Rydberg blockade on a 20-site patch of the honeycomb lattice, at detuning Δ = 0.5

20 atoms sit on a triangular grid of spacing 1 (dots are empty):
 .   .   1   2   .   .
   3   4   .   5   6
 7   .   8   9   .  10
  11  12   .  13  14
 .   .  15  16   .   .
   .  17   .  18  19
 .   .   .  20   .   .
A radius of 2.3 blockades 77 pairs. No such pair may be doubly excited. In units of half the Rabi frequency, H = −Σ σˣᵢ − Δk on the allowed configurations, where k counts excited atoms and Δ = 0.5. Bound the lowest energy E₀.

Bounds, including those on Hψ/ψ, ⟨k⟩ and the cliques' levels, are rounded outwards (lower ones down, upper ones up). Widths come from the printed bounds.

Keeping the blockade only inside the cliques {1,2}, {3,4,7,8,11,12}, {5,6,9,10,13,14}, {15,16,17,18,20}, {19} enlarges the space, which can only lower the energy. Each clique is then a superatom whose drive grows as √size, with lowest level −(0.5 + √(0.25 + 4×6))/2 > −2.713, −(0.5 + √(0.25 + 4×5))/2 = −2.5, −(0.5 + √(0.25 + 4×2))/2 > −1.687 and −(0.5 + √(0.25 + 4×1))/2 > −1.281, so E₀ ≥ −2×2.713 − 2.5 − 1.687 − 1.281 = −10.894.

Off-diagonal elements are ≤ 0, so E₀ ≥ min Hψ/ψ for any ψ > 0 (Barta). The N(k) configurations with k excitations leave at most F(k) atoms free to be excited. Take ψ = 0.57ᵏ. Then Hψ/ψ (last column) is lowest for an excited set that leaves the most free:
k | N | such a set | its free atoms | F | −k/0.57 − 0.5k − 0.57F ≥
0 | 1 | {} | {1…20} | 20 | −11.4
1 | 20 | {7} | {1,2,5,6,9,10,13…20} | 14 | −10.24
2 | 113 | {1,7} | {6,10,13…20} | 10 | −10.21
3 | 208 | {1,6,7} | {15…20} | 6 | −10.19
4 | 98 | {1,6,7,19} | {15,17} | 2 | −10.16
5 | 8 | {1,6,7,15,19} | {} | 0 | −11.28
So this ψ gives E₀ ≥ −11.40. From above, ψ = 0.5ᵏ weights the rows by N×0.25ᵏ ≈ 1, 5, 7.06, 3.25, 0.383, 0.00781. The unrounded weights give ⟨k⟩ ≥ 1.8227, so E₀ ≤ −(0.5 + 2/0.5)⟨k⟩ ≤ −8.20.

Now let ψ be any function of k. Barta gives E₀ ≥ −10.25 if every ratio r(k) = ψ(k+1)/ψ(k) has F(k)r(k) ≤ 10.25 − 0.5k − k/r(k−1). Rounding each down:
  r(0) = 10.25/20 → 0.5125
  r(1) = (10.25 − 0.5 − 1/0.5125)/14 → 0.55705
  r(2) = (10.25 − 1 − 2/0.55705)/10 → 0.56596
  r(3) = (10.25 − 1.5 − 3/0.56596)/6 → 0.57487
  r(4) = (10.25 − 2 − 4/0.57487)/2 → 0.64595
and finally 10.25 − 2.5 − 5/0.64595 ≈ 0.0095 ≥ 0. This is a tridiagonal eigenproblem with squared off-diagonals (k+1)F(k) = 20, 28, 30, 24, 10. Rayleigh's upper bound replaces F(k) by its mean (k+1)N(k+1)/N(k), giving 20, 2²×113/20 ≈ 22.6, 3²×208/113 ≈ 16.6, 4²×98/208 ≈ 7.54, 5²×8/98 ≈ 2.04.

Barta's and Rayleigh's bounds, each optimized separately, with parameters counted after symmetry and widths relative to the 6.098 that driving provably gains below −2.5:
  ψ(k), from the two tridiagonal eigenvalues (5 parameters): [−10.2497, −8.2579], 33%
  a factor per excited atom (20 parameters): [−9.9961, −8.5430], 24%
  × a function of k (24 parameters): [−9.3569, −8.5622], 13%
  × a factor per free atom (42 parameters, 0.1 s): [−8.7344, −8.5955], 2.3%
  × pair factors at distance 2 in the blockade graph (110 parameters, 0.4 s): [−8.6737, −8.5966], 1.3%
  eigenvector (all 448 configurations): [−8.5981, −8.5980]

Eigenvectors also give E₀ ≥ −8.0906 at Δ = 0.25 and −9.1619 at 0.75. By concavity in Δ, the ground state's ⟨k⟩ lies between 4(8.598 − 8.0906) = 2.0296 and 4(9.1619 − 8.598) = 2.2556.